Necessary and sufficient conditions for the well 1/(r(1 + r⁴)) to bind in two dimensions

In the continuum in two dimensions, H = −∇² − g v(r) (ħ = 1, mass ½), with v(r) = 1/(r(1 + r⁴)). For angular momenta m = 1, 2, 4, 5, 6, 7 and 8, bound the coupling at which the first bound state appears.

Bounds and their coefficients are rounded outwards (lower bounds down, sufficient couplings up). The table of lower bounds and the errors come from the printed numbers.

With t = ln r and λ = m, a sector binds exactly when some w(t), which stands for the radial function, has ∫(w′² + λ²w²) dt < g∫q w² dt, where q = r²v. Hölder's inequality and the sharp Sobolev inequality on the line then require g^p I(p) ≥ C(2λ)^(2p−1), with I(p) = ∫q^p dt and C = p^p Γ(p)²/((p − 1)^(p−1) Γ(2p)) (Glaser–Martin–Grosse–Thirring). p = 1 is Bargmann's condition.

I(1) = ∫ 1/(1 + r⁴) dr ≈ 1.11072, so g ≥ 1.8006λ
I(5/4) = ∫ r^(1/4)/(1 + r⁴)^(5/4) dr ≈ 0.822273, so g ≥ 3.0154λ^(6/5)
I(3/2) = ∫ √r/(1 + r⁴)^(3/2) dr ≈ 0.629732, so g ≥ 3.4759λ^(4/3)
I(2) = ∫ r/(1 + r⁴)² dr = π/8 ≈ 0.392699, so g ≥ 3.6852λ^(3/2)
I(3) = ∫ r²/(1 + r⁴)³ dr ≈ 0.173550, so g ≥ 3.4618λ^(5/3)
I(4) = ∫ r³/(1 + r⁴)⁴ dr = 1/12 ≈ 0.0833333, so g ≥ 3.1936λ^(7/4)
I(6) = ∫ r⁵/(1 + r⁴)⁶ dr = 7π/1024 ≈ 0.0214757, so g ≥ 2.8299λ^(11/6)
p → ∞ is Hardy's bound. q peaks at r ≈ 0.760, where dq/dr = −(3r⁴ − 1)/(1 + r⁴)² vanishes, and q ≤ 0.56988 gives g ≥ 1.7547λ².

The resulting lower bounds on g are:
m | p = 1 | 5/4 | 3/2 | 2 | 3 | 4 | 6 | ∞
1 | 1.80 | 3.01 | 3.47 | 3.685 | 3.46 | 3.19 | 2.82 | 1.75
2 | 3.60 | 6.92 | 8.75 | 10.42 | 10.990 | 10.74 | 10.08 | 7.01
4 | 7.20 | 15.9 | 22.0 | 29.4 | 34.8 | 36.13 | 35.93 | 28.0
5 | 9.00 | 20.8 | 29.7 | 41.2 | 50.6 | 53.39 | 54.10 | 43.8
6 | 10.8 | 25.8 | 37.8 | 54.1 | 68.5 | 73.4 | 75.57 | 63.1
7 | 12.6 | 31.1 | 46.5 | 68.2 | 88.6 | 96.2 | 100.25 | 85.9
8 | 14.4 | 36.5 | 55.6 | 83.3 | 110 | 121.5 | 128.0 | 112

Any trial w gives a sufficient coupling, the left side's integral over the right's. Calogero's has a kink at r = R, and the Sobolev optimizers are smooth.
m = 1: min(r/R, R/r) with R = 0.68 gives 2/0.41929, or 4.77. sech(ln(r/0.63)) gives (8/3)/0.715014, or 3.7296.
m = 2: min(r/R, R/r)² with R = 0.72 gives 4/0.25174, or 15.9. sech²(ln(r/0.67)) gives (32/5)/0.577084, or 11.091.
m = 4: min(r/R, R/r)⁴ with R = 0.74 gives 8/0.13683, or 58.5. sech³(4 ln(r/0.71)/3) gives (512/35)/0.401356, or 36.448.
m = 5: min(r/R, R/r)⁵ with R = 0.74 gives 10/0.11091, or 90.2. sech⁵(ln(r/0.71)) gives (5120/231)/0.407474, or 54.40.
m = 6: min(r/R, R/r)⁶ with R = 0.74 gives 12/0.093130, or 128.9. sech⁵(6 ln(r/0.72)/5) gives (2048/77)/0.351028, or 75.771.
m = 7: min(r/R, R/r)⁷ with R = 0.76 gives 14/0.080231, or 175. sech⁵(7 ln(r/0.73)/5) gives (1024/33)/0.307583, or 100.89.
m = 8: min(r/R, R/r)⁸ with R = 0.76 gives 16/0.070434, or 228. sech⁸(ln(r/0.72)) gives (524288/12155)/0.333431, or 129.37.

A validated node count gives the true thresholds, and relative errors are measured from the middle of its interval. The table has them for the better upper bound and for the best finite p above. Its last columns share out the latter's loss, unless that is negligible, between the two inequalities, in the true state (uncertified).
m | between | upper bound's error | p | its error | Hölder's share | Sobolev's
1 | 3.72050 and 3.72051 | 0.24% | 2 | 0.95% | 80% | 20%
2 | 11.0632 and 11.0633 | 0.25% | 3 | 0.66% | 75% | 25%
4 | 36.3557 and 36.3558 | 0.25% | 4 | 0.62% | 70% | 30%
5 | 54.280 and 54.281 | 0.22% | 6 | 0.33% | 65% | 35%
6 | 75.7200 and 75.7201 | 0.067% | 6 | 0.20% | 74% | 26%
7 | 100.671 and 100.672 | 0.22% | 6 | 0.42% | 65% | 35%
8 | 129.134 and 129.135 | 0.18% | 6 | 0.88% | 61% | 39%